A moment hierarchy for spins 5/2 on a nonagonal antiprism

All 18 sites have spin s = 5/2. H = Σ J Sᵢ·Sⱼ over 36 bonds:
J = 1 on the path 1–2–…–18, 1–9, 1–10, 1–11, 2–11, 2–12, 3–12, 3–13, 4–13, 4–14, 5–14, 5–15, 6–15, 6–16, 7–16, 7–17, 8–17, 8–18, 9–18, 10–18
It has 1.0×10¹⁴ states and 36 site symmetries. Enclose its ground-state energy E₀.

Bounds are rounded outwards (lower ones down, upper ones up), and μ is rounded up. Gaps and percentages come from the printed bounds.

Luttinger–Tisza. The matrix J has det(x − J) = x³(x + 2)²(x − 4)(x³ − 3x − 1)²(x³ − 9x − 9)². Its lowest eigenvalue is about −2.2267 (2-fold), so J + μ ⪰ 0 for μ = 2.227. Then H + ½Σ μSᵢ² is a sum of squares, and E₀ ≥ −½Σ μ s(s+1) = −½(18×2.227×8.75) ≥ −175.38. With s² instead, unentangled states have ⟨H⟩ ≥ −125.27.

Or split H into solvable pieces and their symmetry images, and add up the minima. S(A) sums the spins on the sites A:
  0.25 S₁·S(2,9) ≥ −0.25×(5/2)×(5 + 1) = −3.75 [18 images]
  0.25 S(1,2,11)² ≥ 0.25×(1/2)×(3/2) = 0.1875 [18 images]
Pairs in several pieces get their full J: 0.5 + 2×0.25 = 1 on 1–2; 2×0.5 = 1 on 1–10 (and pairs equivalent by symmetry). Subtract the squares' s(s+1) terms, 13.5×8.75 = 118.125. So E₀ ≥ −18×3.75 + 18×0.1875 − 118.125 = −182.25. Luttinger–Tisza's optimum would make 0.25 S₁·S(2,9) ≈ −4.11, below its minimum.

Matrix-product states of spin 0 keeping 10, 30, 100 and 300 multiplets (64 s) certify E₀ ≤ −133.81, −141.30, −143.13 and −143.43. From below, minimize ⟨H⟩ over moments that obey ⟨O†O⟩ ≥ 0 for O in a growing span of operators, and two commutator conditions that any ground state meets. Quadratics are Sᵢ·Sⱼ, Sᵢ×Sⱼ and the symmetric traceless tensors SᵢᵃSⱼᵇ (also with i = j). Gaps are relative to the best trial energy, −143.43:
  the identity and the 18 spins, which is Luttinger–Tisza with the best μ (9 moments, <0.1 s): E₀ ≥ −175.36, gap 22%
  + quadratics on the 36 bonds (103 moments, 0.1 s): E₀ ≥ −146.97, gap 2.5%
  + quadratics on 72 pairs within distance 2 (247 moments, 0.3 s): E₀ ≥ −146.62, gap 2.2%
  + quadratics on all 153 pairs (398 moments, 1 s): E₀ ≥ −145.98, gap 1.8%
  + ⟨[H, Sᵢ·Sⱼ×Sₖ]⟩ = 0 (398 moments, 0.8 s): E₀ ≥ −145.91, gap 1.7%
  + ⟨[O†, [H, O]]⟩ ≥ 0 (398 moments, 3 s): E₀ ≥ −145.55, gap 1.5%
  + Sᵢ(Sⱼ·Sₖ) and Sᵢ·Sⱼ×Sₖ on connected sites (1651 moments, 11 s): E₀ ≥ −144.04, gap 0.43%
So −8.003 ≤ E₀/18 ≤ −7.968. Entanglement gains at least −125.27 + 143.43 = 18.16, and the enclosure's width, 0.61, is 3.4% of that.

The quadratics gain 29.38 in reaching −145.98. That bound falls to −148.71 (9% of the gain lost) without Sᵢ·Sⱼ, falls to −168.03 (75% of the gain lost) without Sᵢ×Sⱼ and barely changes without the tensors.

Uncertified mean ⟨Sᵢ·Sⱼ⟩ in the last relaxation (trial state in brackets), for 135 of the 153 pairs:
  distance 1: −6.61 (−6.59) on 18 pairs like 1–2, −1.40 (−1.38) on 18 pairs like 1–10
  distance 2: 4.22 (4.23) on 18 pairs like 1–3, 3.10 (3.06) on 18 pairs like 1–12
  distance 3: −2.54 (−2.57) on 18 pairs like 1–4, −4.26 (−4.24) on 18 pairs like 1–13
  distance 4: 0.84 (0.84) on 18 pairs like 1–5
  distance 5: −5.05 (−5.07) on 9 pairs like 1–15
The pieces' gap of 27% arises as the trial state's unrounded correlations give 0.25 S₁·S(2,9) ≈ −3.30 against −3.75 and 0.25 S(1,2,11)² ≈ 1.9 against 0.1875.

With ⟨H⟩ at most the trial energy, quadratics and commutators certify that in any ground state ⟨Sᵢ·Sⱼ⟩, averaged over the 18 pairs like 1–10, is in [−2.02, −1.15], out of [−8.75, 6.25]. Likewise S(S+1) ≤ 12.3, so the total spin is at most 3.